Driven Jaynes–Cummings model with a Kerr term: sixth level of a sector

A doublet (σz = ±1, σ₊ = σ₋† = |↑⟩⟨↓|) couples to an untruncated oscillator a. In units of a's quantum,
H = a†a + 0.25σz + 0.5a†²a² + 0.2(aσ₊ + a†σ₋) + (σ₊ + σ₋).
Enclose the sixth-lowest eigenvalue E among the states that H connects to |0,↓⟩ (no quanta).

Bounds are rounded outwards (lower ones down, upper ones up). Gaps and percentage errors come from the printed numbers.

aσ₊ annihilates |0,↓⟩, and σ₊ and a†σ₋ alternately generate |0,↓⟩, |0,↑⟩, |1,↓⟩, |1,↑⟩, |2,↓⟩, …. In this chain d(n) = ⟨n|H|n⟩ and β(n) = ⟨n−1|H|n⟩², counting sites from 0.
|j,↓⟩: d(2j) = 0.5j² + 0.5j − 0.25, β(2j) = 0.04j.
|j,↑⟩: d(2j+1) = 0.5j² + 0.5j + 0.25, β(2j+1) = 1.
Thus d = −0.25, 0.25, 0.75, 1.25, 2.75, 3.25, 5.75, 6.25, … and β = 0, 1, 0.04, 1, 0.08, 1, 0.12, 1, ….

For any weight q > 0, a link can lower the energy by at most qψ(n)² + (β/q)ψ(n−1)², by a completed square. So H ≥ diag R, with R(n) = d(n) − q(n) − β(n+1)/q(n+1) and q(0) = 0. For the tail, q(2j) = 0.4j and q(2j+1) = 2 give
R(2j) = 0.5j² + 0.5j − 0.25 − 0.4j − 0.5 = 0.5j² + 0.1j − 0.75,
R(2j+1) = 0.5j² + 0.5j + 0.25 − 2 − 0.1 = 0.5j² + 0.5j − 1.85.
Beyond site 8, R(n) ≥ R(9) = 8.15 ≥ x = 3.987, so there the pivots of H − x, eliminated inwards by p(n) = d(n) − x − β(n+1)/p(n+1), are at least q(n). From q(9) = 2, rounding down:
p(8): 5.763 − 1/2 → 5.263
p(7): 2.263 − 0.16/5.263 → 2.232
p(6): 1.763 − 1/2.232 → 1.314
p(5): −0.737 − 0.12/1.314 → −0.829
p(4): −1.237 + 1/0.829 → −0.031
p(3): −2.737 + 0.08/0.031 → −0.157
p(2): −3.237 + 1/0.157 → 3.132
p(1): −3.737 − 0.04/3.132 → −3.75
p(0): −4.237 + 1/3.75 → −3.971
With five negative pivots, Sylvester's law of inertia allows at most five levels below x, so E ≥ 3.987.

Cutting the chain after site 8 can only raise each level (Ritz). At x = 3.989, rounding up:
p(8): 5.761 → 5.761
p(7): 2.261 − 0.16/5.761 → 2.234
p(6): 1.761 − 1/2.234 → 1.314
p(5): −0.739 − 0.12/1.314 → −0.83
p(4): −1.239 + 1/0.83 → −0.034
p(3): −2.739 + 0.08/0.034 → −0.386
p(2): −3.239 + 1/0.386 → −0.648
p(1): −3.739 + 0.04/0.648 → −3.677
p(0): −4.239 + 1/3.677 → −3.967
Six are negative, so E < 3.989.

Likewise, with more digits and enough sites to converge, for levels 1 to 7:
level | uncoupled | lower | upper
1 | −0.25 | −1.0421 | −1.0420
2 | 0.25 | −0.0478 | −0.0477
3 | 0.75 | 1.0344 | 1.0345
4 | 1.25 | 1.8252 | 1.8253
5 | 2.75 | 2.1736 | 2.1737
6 | 3.25 | 3.9882 | 3.9883
7 | 5.75 | 5.0107 | 5.0108
Levels 4 and 5 stay at least 0.348 apart.

Levels 5 to 7 have the mean spacing D ≈ 1.42. Each row is a separate certificate, whose pivots keep more digits than the worked ones.
last site kept | lower (pivots) | upper (chain cut there) | gap/D | time
5 | 3.983 | 4.044 | 0.043 | 3 ms
6 | 3.986 | 4.002 | 0.011 | 3 ms
7 | 3.98771 | 3.98852 | 5.7e-4 | 2 ms
8 | 3.988284 | 3.988306 | 1.5e-5 | 3 ms
9 | 3.98829926 | 3.98829938 | 8.5e-8 | 3 ms
10 | 3.9882993511 | 3.9882993521 | 7.0e-10 | 3 ms

The uncertified eigenvector's largest weights are 56.1% on |2,↑⟩, 38.6% on |2,↓⟩ and 3.9% on |3,↓⟩, with ⟨a†a⟩ ≈ 2.04 and ⟨σz⟩ ≈ 0.148. Second-order perturbation theory about site 5 gives 3.25 + 1/0.5 − 0.12/2.5 ≈ 5.202, which is too high by 85% of D.